One biased qubit and two modes with anisotropic and rotating-wave coupling

With Pauli matrices X, Y, Z and untruncated oscillators a and b, in units of a's quantum,
H = 0.5X + Z + a†a + b†b + [(0.4X − 0.2iY)a† + h.c.] + [(0.6X − 0.6iY)b† + h.c.].
Bound the ground energy E from below, by sums of squares and by constraints on the ground state's moments.

Bounds are rounded outwards (lower ones down, upper ones up). Gaps and percentages come from the printed numbers, unless stated otherwise.

H is real. A Ritz state with up to 8 quanta gives E ≤ −1.35651580, which is S ≈ 0.238 below the uncoupled level at −1.11803. Dropping the squares A†A with A = 0.4X − 0.2iY + a and A†A with A = 0.6X − 0.6iY + b leaves −0.92 + 0.5X + 0.12Z, so E ≥ −1.4342, a gap of 0.33 S.

Any other squares A†A may be dropped too, if what remains acts on the qubit alone. Letting A combine a, a†, b, b† and qubit operators of the same symmetry gives −1.3694, closing 83% of that gap. Further terms in A, the best pair first, with the runners-up in brackets:
Zb and Zb†: −1.3587, 97% closed (in their place, the pair with Za would reach about −1.3657 and that with iYa −1.3662).
iYb and iYb†: −1.3579, 98% closed (in their place, the pair with Xb would reach about −1.3580 and that with Za −1.3585).
Za and Za†: −1.3577, 98% closed (in their place, the pair with Xb would reach about −1.3578 and that with Xa −1.3578).
iYa and iYa†: −1.35662, 99.9% closed (in their place, the pair with Xa would reach about −1.35681 and that with Xb −1.35752).

Pruned and rounded, such a certificate is H = R + Σ Qᵢⱼvᵢ†vⱼ, with Q positive semidefinite and given by its lower triangle:
v = (X, iY, Z, a, b, b†),
Q = [0.589; −0.5, 0.556; −0.118, 0.25, 0.207; 0.4, −0.2, 0, 1; 0.625, −0.53, −0.066, 0, 0.978; −0.025, 0.07, 0.066, 0, 0, 0.022].
Expanding reproduces H's terms with oscillators, here up to adjoints:
Xa: 0.4
iYa: 0.2
Xb: 0.625 − 0.025 = 0.6
iYb: 0.53 + 0.07 = 0.6
a†a: 1
b†b: 0.978 + 0.022 = 1
Zb: −0.066 + 0.066 = 0
What remains is R = −1.374, so E ≥ −1.374. This short version closes 77% of the first gap.

Allowing every A that is linear in the oscillators is the same as minimizing ⟨H⟩ over moments of degree 2 with all ⟨A†A⟩ ≥ 0, and gives −1.356561. An eigenstate also has ⟨[H, O]⟩ = 0, which that optimum violates. Of the most violated cases, these four gain most, with shares from unrounded bounds:
[H, Xa] = −0.4 − 0.2Z − Xa + 2iYa + 0.4(Za² − Za†a) + 1.2(Zab − Zb†a) has the mean 0.0018. Imposed alone, it closes 3.0% of what is left.
[H, iYa] = −0.2 − 0.4Z + 2Xa − iYa − Za − 0.8(Za² + Za†a) − 1.2(Zab + Zb†a) has the mean −0.0021. Imposed alone, it closes 1.4% of what is left.
[H, Za] = 0.2X − 0.4iY − iYa − Za − 0.4(Xa² − Xa†a) − 0.8i(Ya² + Ya†a) − 1.2(Xab − Xb†a) − 1.2i(Yab + Yb†a) has the mean −0.0012. Imposed alone, it closes under 1% of what is left.
[H, Zb] = 0.6X − 0.6iY − iYb − Zb − 0.4(Xab − Xa†b) − 0.8i(Yab + Ya†b) − 1.2(Xb² − Xb†b) − 1.2i(Yb² + Yb†b) has the mean −5.8e-4. Imposed alone, it closes under 1% of what is left.
A ground state has ⟨O†[H, O]⟩ ≥ 0 as well, since O cannot lower its energy. The cases that limit the fourth moments are
O = a²: ⟨0.8Xa†²a − 0.4iYa†²a + 2a†²a²⟩ ≤ 0.
O = ab: ⟨0.6Xa†b†a − 0.6iYa†b†a + 0.4Xa†b†b − 0.2iYa†b†b + 2a†b†ab⟩ ≤ 0.
O = b²: ⟨1.2Xb†²b − 1.2iYb†²b + 2b†²b²⟩ ≤ 0.

In the table O runs over the products whose commutator fits the degree, and ⟨Oᵢ†[H, Oⱼ]⟩ is a positive matrix.
constraints | moments | lower bound | gap/S | time
degree 2: squares | 32 | −1.356561 | 1.9e-4 | 10 ms
and [H, O] | 32 | −1.356556 | 1.7e-4 | 10 ms
and O†[H, O] | 32 | −1.356556 | 1.7e-4 | 20 ms
degree 4: squares alone | 145 | −1.356561 | 1.9e-4 | 60 ms
and O†[H, O] for O = a², ab, b² | 145 | −1.3565169 | 4.6e-6 | 60 ms
and [H, O] | 145 | −1.35651642 | 2.6e-6 | 80 ms
and O†[H, O] | 145 | −1.35651581* | 4.2e-8 | 0.1 s
*Proved, but the solver was too inaccurate to tell whether these constraints give more.
Squares of degree 4 alone gain nothing, as their quartic terms cannot cancel. The solver's residuals are bounded with the ground state's ‖aᵏψ‖ ≤ 0.6ᵏ and ‖bᵏψ‖ ≤ 1.2ᵏ, which follow from taking those powers for O. Maximizing ⟨H⟩ under the last row's constraints gives E ≤ −1.3565157 with no trial state.

With ⟨H⟩ held below the Ritz bound, the sixth row encloses these moments of the equal mixture of ground states:
moment | first row's optimum (uncertified) | proved
⟨X⟩ | −0.818 | [−0.8182, −0.8181]
⟨Z⟩ | −0.532 | [−0.5323, −0.5322]
⟨Xa⟩ | −0.271 | [−0.2709, −0.2708]
⟨iYa⟩ | −0.009 | [−0.0091, −0.0090]
⟨Xb⟩ | −0.366 | [−0.3662, −0.3661]
⟨iYb⟩ | −0.108 | [−0.1076, −0.1075]
⟨a²⟩ | 0.107 | [0.1065, 0.1066]
⟨a†a⟩ | 0.109 | [0.1086, 0.1087]
⟨b†b⟩ | 0.265 | [0.2649, 0.2650]